Stretching zero-point energy of 1,1,1-trifluorodisilane

Consider the 7 bonds of 1,1,1-trifluorodisilane (SMILES F[Si](F)(F)[SiH3]), leaving out all other motion: 1 is Si–F (1.611 Å, a = 1.78 Å⁻¹); 2 is Si–Si (2.333 Å, a = 1.19 Å⁻¹); 3 is Si–F (1.612 Å, a = 1.78 Å⁻¹); 4 is Si–F (1.612 Å, a = 1.78 Å⁻¹); 5 is Si–H (1.489 Å, a = 1.46 Å⁻¹); 6 is Si–H (1.489 Å, a = 1.46 Å⁻¹); 7 is Si–H (1.489 Å, a = 1.46 Å⁻¹). With Δrᵢ a bond's extension and aᵢ its Morse parameter, let xᵢ = aᵢΔrᵢ ∈ ℝ, pᵢ = −i∂/∂xᵢ and yᵢ = 1 − exp(−xᵢ). Wilson's kinetic matrix and B3LYP/def2-SVP force constants, rounded and without couplings under 0.4%, give symmetric matrices g and f. In cm⁻¹, H = p·gp + y·fy, with

p·gp = 4.72(p₁² + p₃² + p₄²) + 1.71p₂² + 36.9(p₅² + p₆² + p₇²) − 0.95p₁p₂ − 1.1(p₁p₃ + p₁p₄ + p₃p₄) − 0.98p₂p₃ − 0.93p₂p₄ − 0.68(p₂p₅ + p₂p₇) − 0.66p₂p₆ − 0.88(p₅p₆ + p₆p₇) − 0.89p₅p₇,
y·fy = 45500y₁² + 32100y₂² + 45400(y₃² + y₄²) + 34200(y₅² + y₆² + y₇²) + 870(y₁y₂ + y₂y₄) + 2000y₁y₃ + 1900(y₁y₄ + y₃y₄) + 350(y₁y₆ + y₃y₅) + 360(y₁y₇ + y₄y₆) + 800y₂y₃ + 490y₂y₅ + 500(y₂y₆ + y₂y₇) + 340y₃y₇ + 330y₄y₅ + 530(y₅y₆ + y₅y₇ + y₆y₇).

Bound its lowest eigenvalue E. All claims are about this model, not about experiment.

Bounds, including any figure marked "at least", are rounded outwards (lower ones down, upper ones up); within lower bounds, ε and d·η/2 are rounded up, and the bonds' energies down. The percentages below come from the printed numbers.

Uncoupled, each bond would be a Morse oscillator with energy √(gᵢᵢfᵢᵢ) − gᵢᵢ/4, in all 462.242 + 233.861 + 461.733 + 461.733 + 1114.154 + 1114.154 + 1114.154 = 4962.031. Since |2gᵢⱼpᵢpⱼ| ≤ ε(gᵢᵢpᵢ² + gⱼⱼpⱼ²) for ε = |gᵢⱼ|/√(gᵢᵢgⱼⱼ), and likewise for f, paying for the cross terms leaves the shares (0.598, 0.367, 0.593, 0.602, 0.932, 0.934, 0.932) of the gᵢᵢ and (0.934, 0.941, 0.935, 0.936, 0.966, 0.966, 0.966) of the fᵢᵢ. So E ≥ 345.63 + 137.52 + 343.99 + 346.77 + 1057.31 + 1058.44 + 1057.31 = 4346.97, and with one quantum in bond 2 the next level is at least 4621.08.

Completing a square with any vector field F(x) gives p·gp ≥ div F − F·g⁻¹F. Take F = N(y − η) for a matrix N with diagonal d, so that div F = Σdᵢ(1 − yᵢ), and put η = f⁻¹d/2. What remains is a quadratic form, and

E ≥ tr N − d·η/2 whenever f − Nᵀg⁻¹N ⪰ 0.

For N = diag(375.3, 124.3, 373.4, 375.3, 1106.2, 1106.9, 1106.3) that matrix has the pivots 13100, 20900, 10400, 4770, 772, 569, 2.65, and E ≥ 4567.7 − 28.60. The choice N = √(gf) makes the matrix vanish. Its trace is half the sum of the harmonic frequencies 432.2, 844.1, 967.8, 968.5, 2236.7, 2251.3, 2251.5, which before their rounding is at least 4976.055. It has d = (459.95, 227.55, 459.39, 459.49, 1123.23, 1123.23, 1123.23) and η = (0.00470, 0.00298, 0.00471, 0.00471, 0.0161, 0.0161, 0.0161), whose unrounded values give d·η/2 ≤ 30.715.

From above, take the product of exp(−bᵢ(1 − mᵢ)xᵢ + bᵢyᵢ), with b = (98.18, 137, 98.07, 98.07, 30.44, 30.44, 30.44) and means ⟨y⟩ = m = (0.00473, 0.00309, 0.00474, 0.00475, 0.0161, 0.0161, 0.0161). Its energy is 2465.80 (kinetic) + 2466.30 (variances) + 30.78 (m·fm). Ritz's method multiplies it by polynomials in y. Each distance below is to the best opposite bound, 4945.340 or 4945.372, relative to the anharmonic correction 30.715.

method | bound | distance | time
N diagonal | ≥ 4539.10 | 1320% | 30 ms
N on bonds that meet (31 entries) | ≥ 4937.4 | 26% | 50 ms
N full (49 entries) | ≥ 4945.340 | 0.10% | 20 ms
degree 0 (1 function) | ≤ 4962.9 | 57% | 50 ms
degree 2 (36 functions) | ≤ 4945.96 | 2.0% | 50 ms
degree 4 (330 functions) | ≤ 4945.392 | 0.17% | 80 ms
degree 6 (1716 functions) | ≤ 4945.373 | 0.11% | 200 ms
degree 8 (6435 functions) | ≤ 4945.372 | 0.10% | 500 ms

Temple's inequality cannot start, since 4621.08 is 324 below the trial energy. So 4945.340 ≤ E ≤ 4945.372 for 1,1,1-trifluorodisilane, and the uncoupled value is too high by at least 16.

Forcing some entries of N to zero, and maximizing its trace again, shows what the 5 kinds of pair with the largest |NᵢⱼNⱼᵢ| are worth; the loss is the fall in the lower bound. Couplings are relative to the geometric mean of the diagonal, and the correlation of the y's is the Ritz state's.

pairs | bonds | in g | in f | correlation | loss
(2,3) | Si–Si, Si–F | −0.172 | 0.010 | −0.094 | 58
(1,2) | Si–F, Si–Si | −0.167 | 0.011 | −0.092 | 56
(2,4) | Si–Si, Si–F | −0.164 | 0.011 | −0.091 | 55
(3,4) | Si–F, Si–F | −0.117 | 0.021 | −0.072 | 47
(1,4) | Si–F, Si–F | −0.117 | 0.021 | −0.072 | 47

For other masses, recalculate the full N, and the Ritz value at degree 8 with b and m adapted to the new g. A deuteron on bond 5 makes g₅₅ = 19.09 and 4634.080 ≤ E ≤ 4634.111. A deuteron on bond 6 makes g₆₆ = 19.09 and 4634.089 ≤ E ≤ 4634.120. A deuteron on bond 7 makes g₇₇ = 19.09 and 4634.079 ≤ E ≤ 4634.110. These brackets do not decide which site is lowest.

Gaps and ratios use the printed bounds unless stated. Intermediate decimals and uncertified values are each rounded from full precision. The final lower bound is that of the full N, kept to eight decimals.